Moment hierarchy for the spin-1/2 Heisenberg model on a six-coordinated hexagonal net, J = (1, 1)

Spins 1/2 sit on an infinite six-coordinated hexagonal net. Its 3D cell has six sites (A1 to A6), and A4(−1,−1,0) is A4 shifted by (−1,−1,0) cells. Each cell's 18 bonds form two symmetry classes:
class 1, J₁ = 1: A1–A4(−1,−1,0), A1–A5, A2–A5(1,0,0), A2–A6, A3–A4, A3–A6(0,1,1) (making chains)
class 2, J₂ = 1: A1–A2, A1–A2(−1,−1,0), A1–A3, A1–A3(0,−1,0), A2–A3(0,0,−1), A2–A3(1,0,−1), A4–A5, A4–A5(1,0,0), A4–A6(0,0,1), A4–A6(1,1,1), A5–A6, A5–A6(0,1,0) (making separate nets)
H = Σ J Sᵢ·Sⱼ counts each bond once, with ħ = 1. Bound the ground-state energy per site, e.

Bounds and proved ranges are rounded outwards (lower ends down, upper ends up), and a tiny safety margin can shift even round values. Gaps and percentages come from the printed numbers.

Let c₁, c₂ be the means of ⟨S·S⟩ over each class. Then e = c₁ + 2c₂. Squares give a first bound. Their four-spin terms cancel by S×S = iS, and an unbonded pair is given its extreme S·S.
Let S be A1's spin, and L₁ the sum over A4(−1,−1,0), A5 and L₂ the sum over A2, A2(−1,−1,0), A3, A3(0,−1,0). For U = −4S − 0.5 L₁ − 0.5 L₂ + iS×(L₁ + L₂) and V = 2 + S·(L₁ + L₂),
  0 ≤ U†·U + V² = 16 + 14S·L₁ + 14S·L₂ + L₁² + 2L₁·L₂ + L₂².
On average S·L₁ = 2c₁, S·L₂ = 4c₂, L₁² ≤ 2, L₁·L₂ ≤ 2 and L₂² ≤ 6, so 28c₁ + 56c₂ ≥ −28.
Multiplying by 1/28 gives e ≥ −1.0000.

Any state bounds e from above. These repeat a unit along the given cell vectors, perhaps with commuting or disjoint gates on top, so that interval arithmetic can evaluate them on the infinite lattice.
optimized unit | repeated by | e ≤
18 unentangled spins | (1,0,0) (0,1,0) (0,0,3) | −0.5132
18 spins with 54 commuting gates exp(−iθSᶻSᶻ), one a bond, in local axes | (1,0,0) (0,1,0) (0,0,3) | −0.6567
one 16-site and one 8-site cluster | (1,2,0) (1,1,−2) (1,0,0) | −0.5950
one 16-site and one 8-site cluster joined by six 4-site gates | (1,2,0) (1,1,−2) (1,0,0) | −0.6387

The matrix ⟨P†Q⟩ over any list of operators is positive semidefinite in every state. A ground state averaged over symmetries keeps its energy, so entries can be equated under translations and 12 point operations, and many vanish or coincide by spin symmetries and time reversal. Optimizing over the remaining entries, or moments, is a semidefinite program, whose dual certificate is verified in interval arithmetic. The list is centred on A1, with 1 included, and reach is the sum of an operator's sites' distances from the centre, in bonds. For example, with A1, A5, A2 as sites 0 to 2, the matrix's real part, summed over components, includes
P \ Q | S₀ | S₁ | S₂ | iS₀×S₁ | iS₀×S₂
S₀ | 3/4 | c₁ | c₂ | −c₁ | −c₂
S₁ | c₁ | 3/4 | ⟨S₁·S₂⟩ | c₁ | 0
S₂ | c₂ | ⟨S₁·S₂⟩ | 3/4 | 0 | c₂
iS₀×S₁ | −c₁ | c₁ | 0 | 3/8 − (1/2)c₁ | (1/2)⟨S₁·S₂⟩
iS₀×S₂ | −c₂ | 0 | c₂ | (1/2)⟨S₁·S₂⟩ | 3/8 − (1/2)c₂

rung | operators added (how many) | moments | e ≥ | relative gap to −0.6567 | uncertified c₁, c₂ | seconds
1 | Sᵢ to reach 1 (7) | 11 | −2.2501 | 243% | −0.750, −0.750 | <0.1
2 | Sᵢ to reach 2 (33) | 65 | −1.5469 | 136% | −0.094, −0.727 | <0.1
3 | Sᵢ·Sⱼ on bonds to reach 4 (54) | 304 | −1.0710 | 63% | −0.312, −0.380 | <0.1
4 | Sᵢ×Sⱼ on bonds to reach 1 (6) | 304 | −0.8252 | 26% | −0.243, −0.291 | <0.1
5 | rank-2 SᵢSⱼ on bonds to reach 1 (6) | 304 | −0.8252 | 26% | −0.243, −0.291 | <0.1
6 | products of spins two steps apart to reach 2 (123) | 1322 | −0.8058 | 23% | −0.236, −0.285 | 0.9
7 | three-spin products to reach 2 (60) | 1322 | −0.8053 | 23% | −0.233, −0.286 | 1
8 | Sᵢ to reach 3 (99); Sᵢ×Sⱼ on bonds to reach 3 (36); rank-2 SᵢSⱼ on bonds to reach 3 (36); three-spin products to reach 3 (180) | 4468 | −0.7682 | 17% | −0.223, −0.273 | 26
Rank 2 is the symmetric traceless part of the tensor product, and pairs two steps apart get all three products. Three-spin products live on connected triples, as Sᵢ(Sⱼ·Sₖ) and Sᵢ·(Sⱼ×Sₖ). The levels of a four-arm star require 4c₂ ≥ −1.5, but rungs 1, 2 and 3 have −3.000, −2.908 and −1.520. Rung 4 has −1.164.

Starting from rung 7's −0.8053, each group of operators is either dropped or extended by one shell, and the extensions' gains were used to choose rung 8:
operators | e ≥ if dropped | next reach (how many) | moments | e ≥ if extended
Sᵢ | −0.8054 | 3 (99) | 2714 | −0.7826
Sᵢ·Sⱼ on bonds | −0.8058 | 5 (144) | 2841 | −0.7991
Sᵢ×Sⱼ on bonds | −0.8053 | 3 (36) | 2231 | −0.7853
rank-2 SᵢSⱼ on bonds | −0.8053 | 3 (36) | 2231 | −0.8053
products of spins two steps apart | −0.8210 | 3 (231) | 2974 | −0.8004
three-spin products | −0.8058 | 3 (180) | 2231 | −0.7836
Dropping products of spins two steps apart costs most, 0.0157 or 11% of that rung's gap. Of the extensions that were run, that of Sᵢ gains most, 0.0227 or 15% of that rung's gap. Adding Sᵢ·Sⱼ on bonds gained 0.4759 at first, but only 0.0005 of that is lost by dropping them now.

Rung 8 raises the −1.0000 worked out above to −0.7682, with a separate certificate that isn't printed. So −0.7682 ≤ e ≤ −0.6567, which is 0.1435 to 0.2550 below the unentangled state's −0.5132. Diagonalizing 18 sites with periods (2,1,0) (1,2,0) (0,0,1) gives an uncertified −0.7248. Minimizing and maximizing a mean under rung 7 and e ≤ −0.6567 bounds it too.
symmetry-averaged mean | rung 8, uncertified | best trial state | proved range
c₁ | −0.223 | −0.065 | −0.469 to 0.050
c₂ | −0.273 | −0.296 | −0.358 to −0.094
S·S on A1–A4 (2 steps) | 0.051 | not run | −0.202 to 0.231
S·S on A1–A6 (2 steps) | 0.101 | not run | −0.218 to 0.245
S·S on A1–A1(1,0,0) (3 steps) | 0.059 | not run | ≥ −0.618
S·S on A1–A6(−1,0,0) (3 steps) | −0.043 | not run | ≥ −0.592
S·S on A1–A5(0,0,−1) (4 steps) | 0.036 | not run | not run

At other values of the spin S, rung 7 and a state with commuting gates, its repeating unit and angles chosen afresh for each row, give these bounds, beside the rung's uncertified means, all divided by S²:
S | e/S² ≥ | e/S² ≤ | relative gap | c₁ | c₂ | S·S on A1–A4
1 | −2.6369 | −2.3325 | 13% | −0.67 | −0.99 | 0.15
3/2 | −2.4370 | −2.2375 | 8.9% | −0.54 | −0.95 | 0.10
2 | −2.3378 | −2.1907 | 6.7% | −0.45 | −0.94 | 0.06
5/2 | −2.2789 | −2.1628 | 5.4% | −0.40 | −0.94 | 0.03
3 | −2.2402 | −2.1443 | 4.5% | −0.36 | −0.94 | 0.01